# Completing a square for each off-diagonal term: one C–C σ bond and one lone pair of methylketene with its C1–C2 bond stretched to 1.70 Å

Methylketene (C₃H₄O, SMILES CC=C=O, with its heavy atoms numbered from the left), with its C1–C2 bond stretched from 1.51 to 1.70 Å. We keep 4 electrons in 3 atom-centred combinations of RHF/6-31G orbitals, and freeze the other 26. They are 1 = sp(C1→C2), 2 = sp(C2→C1), 3 = sp(O).

H = Σ h_pq E_pq + ½ Σ (pq|rs) (E_pq E_rs − δ_qr E_ps), where E_pq = a†_p↑ a_q↑ + a†_p↓ a_q↓. It is defined by these rounded integrals, in units of 10 millihartree, with h_pq = h_qp and (pq|rs) = (qp|rs) = (rs|pq). Any others are zero.
h11 = −114, h22 = −132, h33 = −207, h12 = −34
(11|11) = 73, (11|22) = 44, (11|33) = 14, (22|22) = 76, (22|33) = 18, (33|33) = 88
(12|12) = 1

Proved bounds are rounded outwards, the gaps between them come from the printed numbers, and a number after “at most” is rounded up. Means, estimates and other approximate numbers below are rounded one at a time, so a list of them can miss its exact total in the last digit, and one that shows as zero may just be small. The bounds and gains that are used to compare choices come from unrounded coefficients, so a proof with rounded ones can differ from them. Choices that are combined are tuned again together, so their gains do not simply add.

The aim is to bound the lowest energy E with two up and two down electrons from below, by using the Cauchy–Schwarz inequality to trade every term that moves electrons for terms that only count them.

## A trial state

H is small enough to diagonalize numerically, so we use the ground state and its energy to choose a short trial state, allowing up to nine configurations and 30 determinants in all. For an upper bound, mix these configurations, where |↑↓2⟩ means a†_1↑ a†_2↓ a†_3↑ a†_3↓ acting on the vacuum, and so on:
φ1 = |↑↓2⟩ − |↓↑2⟩
φ2 = |022⟩
φ3 = |202⟩
The determinant |↑↓2⟩ has the energy −114 − 132 − 2·207 + 88 + 44 + 2·14 + 2·18 = −464. By the Slater–Condon rules, the lower triangle of ⟨φi|H + 464|φj⟩ is
φ1: 2
φ2: −68, 22
φ3: −68, 1, 39
Take ψ = 50 φ1 + 44 φ2 + 36 φ3. Then ⟨ψ|H + 464|ψ⟩ = −442696 and ⟨ψ|ψ⟩ = 8232, so E ≤ −464 − 442696/8232 ≤ −517.77.

## The terms to pay for

Write a1 = a_1↑ and b1 = a_1↓, x1 = a1†a1 and y1 = b1†b1 for their occupations, x1′ = 1 − x1, and so on. Let D be the part of H that is diagonal in these occupations. The ground state can be taken even or odd under reversing all spins. Then a term and its mirror image have the same mean, so we add their coefficients, and we average over each determinant and its mirror image. Measured from −464, D has the values
|↑↓2⟩ 0, |022⟩ 22, |202⟩ 39, |↑2↓⟩ 92, |2↑↓⟩ 103, |220⟩ 295

The amplitude of a single hop can depend on the other occupations. Wherever the hop can act, we can rewrite it by using x + x′ = 1 and the fixed numbers of electrons: the x′ add up to 1 and the y′ add up to 1. We choose the form whose pieces will be cheapest, which usually means factors that are rarely 1 in ψ:
a2†a1: −68 becomes −68 y1′ − 68 y2′ − 68 y3′

The rest of H is then Σ t (X + X†), with these terms.

| term | X | t | 2t ⟨X⟩ in ψ |
| --- | --- | --- | --- |
| 1 | a1†b2†b1a2 | 1 | 0.61 |
| 2 | a2†b2†b1a1 | 1 | 0.38 |
| 3 | y1′a2†a1 | −68 | −36.35 |
| 4 | y2′a2†a1 | −68 | −29.74 |
| 5 | y3′a2†a1 | −68 | 0.00 |

## Choosing how to factor each term

If X = ±A†B, and α and β are positive with αβ ≥ t², then
α A†A + β B†B + t (X + X†) = (αA ± tB)†(αA ± tB)/α + (β − t²/α) B†B ≥ 0.
So the term can be traded for −α A†A − β B†B, which is diagonal. In a state where these two have the means p and q, the best ratio is α/β = q/p, and the trade costs 2|t| √(pq). We want the factoring with the smallest pq, among those with at most two fermion operators in each factor. To estimate p and q, use ψ, adding 0.001 to the probability of every determinant, without normalizing again, so that none is free.

Term 1, a1†b2†b1a2:
(b2a1)†(b1a2): ⟨x1y2⟩ ≈ 0.308 and ⟨x2y1⟩ ≈ 0.308, which costs about 0.62
−(b1†a1)†(b2†a2): ⟨x1y1′⟩ ≈ 0.306 and ⟨x2y2′⟩ ≈ 0.306, which costs about 0.61
(a2†a1)†(b2†b1): ⟨x1x2′⟩ ≈ 0.464 and ⟨y1y2′⟩ ≈ 0.464, which costs about 0.93
(b1†b2)†(a1†a2): ⟨y1′y2⟩ ≈ 0.542 and ⟨x1′x2⟩ ≈ 0.542, which costs about 1.08
−(a2†b2)†(a1†b1): ⟨x2′y2⟩ ≈ 0.306 and ⟨x1′y1⟩ ≈ 0.306, which costs about 0.61
(a2†b1†)†(a1†b2†): ⟨x2′y1′⟩ ≈ 0.305 and ⟨x1′y2′⟩ ≈ 0.305, which costs about 0.61
Take (a2†b1†)†(a1†b2†).

Term 3, y1′a2†a1:
(b1†a2)†(b1†a1): ⟨x2y1′⟩ ≈ 0.237 and ⟨x1y1′⟩ ≈ 0.306, which costs about 36.62
−(a1†b1†)†(a2†b1†): ⟨x1′y1′⟩ ≈ 0.23618 and ⟨x2′y1′⟩ ≈ 0.30469, which costs about 36.48
(y1′)†(a2†a1): ⟨y1′⟩ ≈ 0.542 and ⟨x1x2′⟩ ≈ 0.464, which costs about 68.20
(a1†a2)†(y1′): ⟨x1′x2⟩ ≈ 0.54187 and ⟨y1′⟩ ≈ 0.54187, which costs about 73.69
Take −(a1†b1†)†(a2†b1†).

Term 4, y2′a2†a1:
(b2†a2)†(b2†a1): ⟨x2y2′⟩ ≈ 0.3057 and ⟨x1y2′⟩ ≈ 0.1594, which costs about 30.02
−(a1†b2†)†(a2†b2†): ⟨x1′y2′⟩ ≈ 0.3047 and ⟨x2′y2′⟩ ≈ 0.1584, which costs about 29.88
(y2′)†(a2†a1): ⟨y2′⟩ ≈ 0.4641 and ⟨x1x2′⟩ ≈ 0.4641, which costs about 63.12
(a1†a2)†(y2′): ⟨x1′x2⟩ ≈ 0.542 and ⟨y2′⟩ ≈ 0.464, which costs about 68.20
Take −(a1†b2†)†(a2†b2†).

Term 5, y3′a2†a1:
(b3†a2)†(b3†a1): ⟨x2y3′⟩ ≈ 0.002 and ⟨x1y3′⟩ ≈ 0.002, which costs about 0.27
−(a1†b3†)†(a2†b3†): ⟨x1′y3′⟩ ≈ 0.001 and ⟨x2′y3′⟩ ≈ 0.001, which costs about 0.14
(y3′)†(a2†a1): ⟨y3′⟩ ≈ 0.003 and ⟨x1x2′⟩ ≈ 0.464, which costs about 5.07
(a1†a2)†(y3′): ⟨x1′x2⟩ ≈ 0.542 and ⟨y3′⟩ ≈ 0.003, which costs about 5.48
Take −(a1†b3†)†(a2†b3†).

## Balancing the squares

Factor the other terms by the same rule. The bound will be the lowest value of what is left of D, so no determinant may be lowered too far. Each proof is tuned with a small margin for rounding and a slight preference for small α and β, which can lower its bound a little. With the ratios that suit ψ, |202⟩ would be left at about −56.5. Shifting the ratios numerically, to make the lowest value as high as possible, gives these.

| term | t | X | α A†A | β B†B | slack in ψ |
| --- | --- | --- | --- | --- | --- |
| 1 | 1 | (a2†b1†)†(a1†b2†) | x2′y1′ | x1′y2′ | 1.21 |
| 2 | 1 | (a1†b1†)†(a2†b2†) | 0.83 x1′y1′ | 1.21 x2′y2′ | 0.77 |
| 3 | −68 | −(a1†b1†)†(a2†b1†) | 76.9 x1′y1′ | 60.14 x2′y1′ | 0.00 |
| 4 | −68 | −(a1†b2†)†(a2†b2†) | 49.51 x1′y2′ | 93.4 x2′y2′ | 0.00 |
| 5 | −68 | −(a1†b3†)†(a2†b3†) | 68 x1′y3′ | 68 x2′y3′ | 0.00 |

What is left of D is
|↑↓2⟩ −55.825, |022⟩ −55.73, |202⟩ −55.61, |↑2↓⟩ 58, |2↑↓⟩ 69, |220⟩ 295
Its lowest value gives E ≥ −464 − 55.825 = −519.825. That is at most 2.06 below the upper bound. The slacks in the table account for 1.98, and determinants that are left above the lowest for 0.06. Rounding accounts for the remaining 0.02.

## Looking for better squares

No ratios can do much better with these squares, because they can't rule out a mixture of determinants with about these probabilities, each including its mirror image, in which the terms lower the energy by as much as the squares allow:
|↑↓2⟩ 0.604, |022⟩ 0.236, |202⟩ 0.160
These are rounded, and any under 0.000001 are left out, so they may not add up to exactly 1.

A new square can help only if it rules that mixture out.
- Another factoring can help only if its pq is smaller for the mixture.
- Putting 1 = a†a + aa† between A† and B, for any spin orbital, gives factors with one more fermion operator, which lower fewer determinants.
- A square of two products lets its term lower the energy, whatever its sign in ψ. If the term doesn't really lower the energy, add a third product that cancels the other two on ψ. Its cross terms change other terms' coefficients.

For each term, we scan all the other factorings, and all the ways to insert 1 just once in its present factoring, to find which cost least for the mixture. We also scan the terms' factors for a third product that cancels well. The candidates are the most promising few of each kind, judged by their costs and by the terms' signs in ψ.

With the best unrounded ratios, the squares so far give about −519.76. Here are the candidates that the scan picks, with costs from the unrounded probabilities, and each with the rise from that when all the ratios are balanced again (computed, not proved).
1. Factor some of term 1 as (b2a1)†(b1a2). Its cost for the mixture goes from 0.60 to 0.60. Rise: 0.00.
2. Square a2†b1† + a1†b2† + 2.3 a1†b1† for term 1. That term's full cost for the mixture is 0.60, and it contributes 0.61 in ψ. Rise: 1.20.
3. Factor some of term 2 as (b2a2)†(b1a1). Its cost for the mixture goes from 0.39 to 0.39. Rise: 0.00.
4. Square a1†b1† + a2†b1† − 0.12 a1†b2† for term 3. That term's full cost for the mixture is 36.32, and it contributes −36.35 in ψ. Rise: 0.00.
5. Square a1†b2† + a2†b2† + 0.32 a1†b1† for term 4. That term's full cost for the mixture is 29.87, and it contributes −29.74 in ψ. Rise: 0.77.
We add them in turn, largest rise first, and keep up to four that each gain more than 0.03 plus 6% of the gap to the upper bound, both alone and on top of those already kept. If together they close less than 15% of that gap, we keep none.
Take candidates 2 and 5, for a bound of about −517.78.

We scan again, and try four candidates, but none raises the bound by as much as 0.01 (computed, not proved).

## The improved proof

With |A|² = A†A, subtract
|a2†b1† + a1†b2† + 2.3 a1†b1†|², which takes x2′y1′ + x1′y2′ + 5.29 x1′y1′ from D
55.7|a1†b2† + a2†b2† + 0.32 a1†b1†|², which takes 55.7 x1′y2′ + 55.7 x2′y2′ + 5.70368 x1′y1′ from D
That leaves t = 0 for term 1, t = −16.824 for term 2, t = −45.576 for term 3 and t = −12.3 for term 4.

| term | t | X | α A†A | β B†B | slack in ψ |
| --- | --- | --- | --- | --- | --- |
| 2 | −16.824 | (a1†b1†)†(a2†b2†) | 13.95 x1′y1′ | 20.3 x2′y2′ | 0.00 |
| 3 | −45.576 | −(a1†b1†)†(a2†b1†) | 50.8 x1′y1′ | 40.89 x2′y1′ | 0.00 |
| 4 | −12.3 | −(a1†b2†)†(a2†b2†) | 9.12 x1′y2′ | 16.6 x2′y2′ | 0.00 |
| 5 | −68 | −(a1†b3†)†(a2†b3†) | 68 x1′y3′ | 68 x2′y3′ | 0.00 |

What is left of D is
|↑↓2⟩ −53.855, |022⟩ −53.74368, |202⟩ −53.6, |↑2↓⟩ 58, |2↑↓⟩ 69, |220⟩ 295
Its lowest value gives E ≥ −464 − 53.855 = −517.855. That is at most 0.09 below the upper bound. The slacks in the table account for 0.00, the squares of three products for 0.00, and determinants that are left above the lowest for 0.07. Rounding accounts for the remaining 0.02.

## Result

So, rounding outwards, −517.86 ≤ E ≤ −517.77 is proved for this Hamiltonian. The window is 0.09 wide (about 0.90 millihartree), against the 53.77 by which the upper bound lies below the lowest determinant. Diagonalizing in floating point gives E ≈ −517.78, which isn't part of the proof.

# The same method for one C–C σ bond and one lone pair of malonaldehyde enol with its O1–C2–C3–C4 dihedral at 120°

Malonaldehyde enol (C₃H₄O₂, SMILES O=C/C=C\O, with its heavy atoms numbered from the left), turned about its C2–C3 bond so that the dihedral O1–C2–C3–C4 is 120° (from 180°). Bond lengths in Å: C2–C3 1.45. We keep 4 electrons in 3 delocalized RHF/6-31G orbitals, named by their main parts, and freeze the other 34. Filled in the mean field: 1 = sp(O1) − sp(C2→C3) − sp(C3→C2), 2 = sp(O1) + sp(C2→C3) + sp(C3→C2). Empty: 3 = sp(C2→C3) − sp(C3→C2). Only the repulsion integrals that round to at least 30 millihartree in size are kept, and the mean field of the others is included in h.

H = Σ h_pq E_pq + ½ Σ (pq|rs) (E_pq E_rs − δ_qr E_ps), where E_pq = a†_p↑ a_q↑ + a†_p↓ a_q↓. It is defined by these rounded integrals, in units of 10 millihartree, with h_pq = h_qp and (pq|rs) = (qp|rs) = (rs|pq). Any others are zero.
h11 = −219, h22 = −216, h33 = −102, h12 = −8
(11|11) = 53, (11|22) = 53, (11|33) = 50, (22|22) = 55, (22|33) = 44, (33|33) = 65
(12|12) = 26, (13|13) = 9, (23|23) = 7
(22|12) = 8, (33|12) = −18
(13|23) = −7

The aim is to bound the lowest energy E with two up and two down electrons from below, by using the Cauchy–Schwarz inequality to trade every term that moves electrons for terms that only count them.

## A trial state

H is small enough to diagonalize numerically, so we use the ground state and its energy to choose a short trial state, allowing up to nine configurations and 30 determinants in all. For an upper bound, mix these configurations, where |↑↓2⟩ means a†_1↑ a†_2↓ a†_3↑ a†_3↓ acting on the vacuum, and so on:
φ1 = |220⟩
φ2 = |↑↓2⟩ − |↓↑2⟩
φ3 = |022⟩
φ4 = |202⟩
The determinant |220⟩ has the energy −2·219 − 2·216 + 53 + 55 + 4·53 − 2·26 = −602. By the Slater–Condon rules, the lower triangle of ⟨φi|H + 602|φj⟩ is
φ1: 0
φ2: 14, 558
φ3: 9, −58, 248
φ4: 7, −74, 26, 260
Take ψ = 100 φ1 − 3 φ2 − 4 φ3 − 3 φ4. Then ⟨ψ|H + 602|ψ⟩ = −10570 and ⟨ψ|ψ⟩ = 10043, so E ≤ −602 − 10570/10043 ≤ −603.05.

## The terms to pay for

The ground state can be taken even or odd under reversing all spins. Then a term and its mirror image have the same mean, so we add their coefficients, and we average over each determinant and its mirror image. Measured from −602, D has the values
|220⟩ 0, |2↑↓⟩ 114, |↑2↓⟩ 115, |022⟩ 248, |↑↓2⟩ 253, |202⟩ 260

The amplitude of a single hop can depend on the other occupations. Wherever the hop can act, we can rewrite it by using x + x′ = 1 and the fixed numbers of electrons: the x′ add up to 1 and the y′ add up to 1. We choose the form whose pieces will be cheapest, which usually means factors that are rarely 1 in ψ:
a2†a1: −16 + 16 y2 − 22 x3 − 36 y3 becomes −58 y1′ − 22 y1 − 52 y2′

The rest of H is then Σ t (X + X†), with these terms.

| term | X | t | 2t ⟨X⟩ in ψ |
| --- | --- | --- | --- |
| 1 | a1†b2†b1a2 | 26 | 0.05 |
| 2 | a1†b3†b1a3 | 9 | 0.00 |
| 3 | a2†b2†b1a1 | 26 | 0.06 |
| 4 | a2†b3†b1a3 | −14 | 0.00 |
| 5 | a2†b3†b2a3 | 7 | 0.00 |
| 6 | a3†b3†b1a1 | 9 | −0.72 |
| 7 | a3†b3†b1a2 | −14 | −0.84 |
| 8 | a3†b3†b2a2 | 7 | −0.42 |
| 9 | y1a2†a1 | −22 | −0.04 |
| 10 | y1′a2†a1 | −58 | −0.14 |
| 11 | y2′a2†a1 | −52 | −0.09 |

## Choosing how to factor each term

Term 6, a3†b3†b1a1:
(b3a3)†(b1a1): ⟨x3y3⟩ ≈ 0.0083 and ⟨x1y1⟩ ≈ 1.0006, which costs about 1.64
−(b1†a3)†(b3†a1): ⟨x3y1′⟩ ≈ 0.00449 and ⟨x1y3′⟩ ≈ 0.99772, which costs about 1.20
(a1†a3)†(b3†b1): ⟨x1′x3⟩ ≈ 0.0055 and ⟨y1y3′⟩ ≈ 0.9987, which costs about 1.33
(b1†b3)†(a3†a1): ⟨y1′y3⟩ ≈ 0.0055 and ⟨x1x3′⟩ ≈ 0.9987, which costs about 1.33
−(a1†b3)†(a3†b1): ⟨x1′y3⟩ ≈ 0.00449 and ⟨x3′y1⟩ ≈ 0.99772, which costs about 1.20
(a1†b1†)†(a3†b3†): ⟨x1′y1′⟩ ≈ 0.0026 and ⟨x3′y3′⟩ ≈ 0.9967, which costs about 0.92
Take (a1†b1†)†(a3†b3†).

Term 7, a3†b3†b1a2:
(b3a3)†(b1a2): ⟨x3y3⟩ ≈ 0.0083 and ⟨x2y1⟩ ≈ 1.0006, which costs about 2.55
−(b1†a3)†(b3†a2): ⟨x3y1′⟩ ≈ 0.00449 and ⟨x2y3′⟩ ≈ 0.99772, which costs about 1.87
(a2†a3)†(b3†b1): ⟨x2′x3⟩ ≈ 0.0048 and ⟨y1y3′⟩ ≈ 0.9987, which costs about 1.94
(b1†b3)†(a3†a2): ⟨y1′y3⟩ ≈ 0.00549 and ⟨x2x3′⟩ ≈ 0.99872, which costs about 2.07
−(a2†b3)†(a3†b1): ⟨x2′y3⟩ ≈ 0.0038 and ⟨x3′y1⟩ ≈ 0.9977, which costs about 1.72
(a2†b1†)†(a3†b3†): ⟨x2′y1′⟩ ≈ 0.0019 and ⟨x3′y3′⟩ ≈ 0.9967, which costs about 1.22
Take (a2†b1†)†(a3†b3†).

Term 8, a3†b3†b2a2:
(b3a3)†(b2a2): ⟨x3y3⟩ ≈ 0.00828 and ⟨x2y2⟩ ≈ 1.00131, which costs about 1.27
−(b2†a3)†(b3†a2): ⟨x3y2′⟩ ≈ 0.0038 and ⟨x2y3′⟩ ≈ 0.9977, which costs about 0.86
(a2†a3)†(b3†b2): ⟨x2′x3⟩ ≈ 0.0048 and ⟨y2y3′⟩ ≈ 0.9987, which costs about 0.97
(b2†b3)†(a3†a2): ⟨y2′y3⟩ ≈ 0.0048 and ⟨x2x3′⟩ ≈ 0.9987, which costs about 0.97
−(a2†b3)†(a3†b2): ⟨x2′y3⟩ ≈ 0.0038 and ⟨x3′y2⟩ ≈ 0.9977, which costs about 0.86
(a2†b2†)†(a3†b3†): ⟨x2′y2′⟩ ≈ 0.0019 and ⟨x3′y3′⟩ ≈ 0.9967, which costs about 0.61
Take (a2†b2†)†(a3†b3†).

Term 10, y1′a2†a1:
(b1†a2)†(b1†a1): ⟨x2y1′⟩ ≈ 0.0036 and ⟨x1y1′⟩ ≈ 0.0029, which costs about 0.37
−(a1†b1†)†(a2†b1†): ⟨x1′y1′⟩ ≈ 0.0026 and ⟨x2′y1′⟩ ≈ 0.0019, which costs about 0.26
(y1′)†(a2†a1): ⟨y1′⟩ ≈ 0.00549 and ⟨x1x2′⟩ ≈ 0.00479, which costs about 0.59
(a1†a2)†(y1′): ⟨x1′x2⟩ ≈ 0.0055 and ⟨y1′⟩ ≈ 0.0055, which costs about 0.64
Take −(a1†b1†)†(a2†b1†).

## Balancing the squares

Factor the other terms by the same rule. With the ratios that suit ψ, |202⟩ would be left at about −4.9. Shifting the ratios numerically, to make the lowest value as high as possible, gives these.

| term | t | X | α A†A | β B†B | slack in ψ |
| --- | --- | --- | --- | --- | --- |
| 1 | 26 | (a2†b1†)†(a1†b2†) | 26 x2′y1′ | 26 x1′y2′ | 0.09 |
| 2 | 9 | (a3†b1†)†(a1†b3†) | 9 x3′y1′ | 9 x1′y3′ | 0.00 |
| 3 | 26 | (a1†b1†)†(a2†b2†) | 22.69 x1′y1′ | 29.8 x2′y2′ | 0.12 |
| 4 | −14 | (a3†b1†)†(a2†b3†) | 14 x3′y1′ | 14 x2′y3′ | 0.00 |
| 5 | 7 | (a3†b2†)†(a2†b3†) | 7 x3′y2′ | 7 x2′y3′ | 0.00 |
| 6 | 9 | (a1†b1†)†(a3†b3†) | 175 x1′y1′ | 0.47 x3′y3′ | 0.03 |
| 7 | −14 | (a2†b1†)†(a3†b3†) | 314 x2′y1′ | 0.63 x3′y3′ | 0.07 |
| 8 | 7 | (a2†b2†)†(a3†b3†) | 156 x2′y2′ | 0.32 x3′y3′ | 0.04 |
| 9 | −22 | −(a1†b1)†(a2†b1) | 22 x1′y1 | 22 x2′y1 | 0.00 |
| 10 | −58 | −(a1†b1†)†(a2†b1†) | 50.44 x1′y1′ | 66.7 x2′y1′ | 0.00 |
| 11 | −52 | −(a1†b2†)†(a2†b2†) | 52 x1′y2′ | 52 x2′y2′ | 0.00 |

What is left of D is
|220⟩ −1.42, |2↑↓⟩ 89, |↑2↓⟩ 88, |022⟩ −0.13, |↑↓2⟩ −0.35, |202⟩ 0.2
Its lowest value gives E ≥ −602 − 1.42 = −603.42. That is at most 0.37 below the upper bound. The slacks in the table account for 0.35, and determinants that are left above the lowest for 0.01. Rounding accounts for the remaining 0.01.

## Looking for better squares

No ratios can do much better with these squares, because they can't rule out a mixture of determinants with about these probabilities, each including its mirror image, in which the terms lower the energy by as much as the squares allow:
|220⟩ 0.992, |022⟩ 0.0026, |↑↓2⟩ 0.0039, |202⟩ 0.0020
These are rounded, and any under 0.000001 are left out, so they may not add up to exactly 1.

With the best unrounded ratios, the squares so far give about −603.39. Here are the candidates that the scan picks, with costs from the unrounded probabilities, and each with the rise from that when all the ratios are balanced again (computed, not proved).
1. Factor some of term 1 as −(b1†a1)†(b2†a2). Its cost for the mixture goes from 0.10 to 0.10. Rise: 0.00.
2. Square a2†b1† + a1†b2† + 1.5 a1†b1† for term 1. That term's full cost for the mixture is 0.10, and it contributes 0.05 in ψ. Rise: 0.13.
3. Factor some of term 2 as −(b1†a1)†(b3†a3). Its cost for the mixture goes from 0.00 to 0.00. Rise: 0.00.
4. Square a1†b1† + a2†b2† + 2.3 a1†b2† for term 3. That term's full cost for the mixture is 0.12, and it contributes 0.06 in ψ. Rise: 0.16.
5. Insert y2 + y2′ in term 9, for −(a1†b2b1)†(a2†b2b1) − (a1†b2†b1)†(a2†b2†b1). Its cost for the mixture goes from 0.09 to 0.09. Rise: 0.00.
6. Square a1†b1† + a2†b1† + 0.33 a1†b2† for term 10. That term's full cost for the mixture is 0.26, and it contributes −0.14 in ψ. Rise: 0.10.
Take candidate 4, for a bound of about −603.23.

We scan again, and try five candidates, but none adds enough to keep. The best would raise the bound by about 0.01 (computed, not proved).

## The improved proof

With |A|² = A†A, subtract
22.6|a1†b1† + a2†b2† + 2.3 a1†b2†|², which takes 22.6 x1′y1′ + 22.6 x2′y2′ + 119.554 x1′y2′ from D
That leaves t = 3.4 for term 3, t = −6.02 for term 10 and t = −0.02 for term 11.

| term | t | X | α A†A | β B†B | slack in ψ |
| --- | --- | --- | --- | --- | --- |
| 1 | 26 | (a2†b1†)†(a1†b2†) | 26 x2′y1′ | 26 x1′y2′ | 0.09 |
| 2 | 9 | (a3†b1†)†(a1†b3†) | 9 x3′y1′ | 9 x1′y3′ | 0.00 |
| 3 | 3.4 | (a1†b1†)†(a2†b2†) | 2.8 x1′y1′ | 4.13 x2′y2′ | 0.02 |
| 4 | −14 | (a3†b1†)†(a2†b3†) | 14 x3′y1′ | 14 x2′y3′ | 0.00 |
| 5 | 7 | (a3†b2†)†(a2†b3†) | 7 x3′y2′ | 7 x2′y3′ | 0.00 |
| 6 | 9 | (a1†b1†)†(a3†b3†) | 216 x1′y1′ | 0.38 x3′y3′ | 0.01 |
| 7 | −14 | (a2†b1†)†(a3†b3†) | 312 x2′y1′ | 0.63 x3′y3′ | 0.07 |
| 8 | 7 | (a2†b2†)†(a3†b3†) | 204 x2′y2′ | 0.25 x3′y3′ | 0.01 |
| 9 | −22 | −(a1†b1)†(a2†b1) | 16.81 x1′y1 | 28.8 x2′y1 | 0.00 |
| 10 | −6.02 | −(a1†b1†)†(a2†b1†) | 6.48 x1′y1′ | 5.6 x2′y1′ | 0.00 |
| 11 | −0.02 | −(a1†b2†)†(a2†b2†) | 0.02 x1′y2′ | 0.02 x2′y2′ | 0.00 |

What is left of D is
|220⟩ −1.26, |2↑↓⟩ 85.6, |↑2↓⟩ 90.595, |022⟩ 0.12, |↑↓2⟩ 0.008, |202⟩ 0.45
Its lowest value gives E ≥ −602 − 1.26 = −603.26. That is at most 0.21 below the upper bound. The slacks in the table account for 0.20, the squares of three products for 0.00, and determinants that are left above the lowest for 0.01.

## Result

So −603.26 ≤ E ≤ −603.05 is proved for this Hamiltonian. The window is 0.21 wide (about 2.1 millihartree), against the 1.05 by which the upper bound lies below the lowest determinant. Diagonalizing in floating point gives E ≈ −603.06, which isn't part of the proof.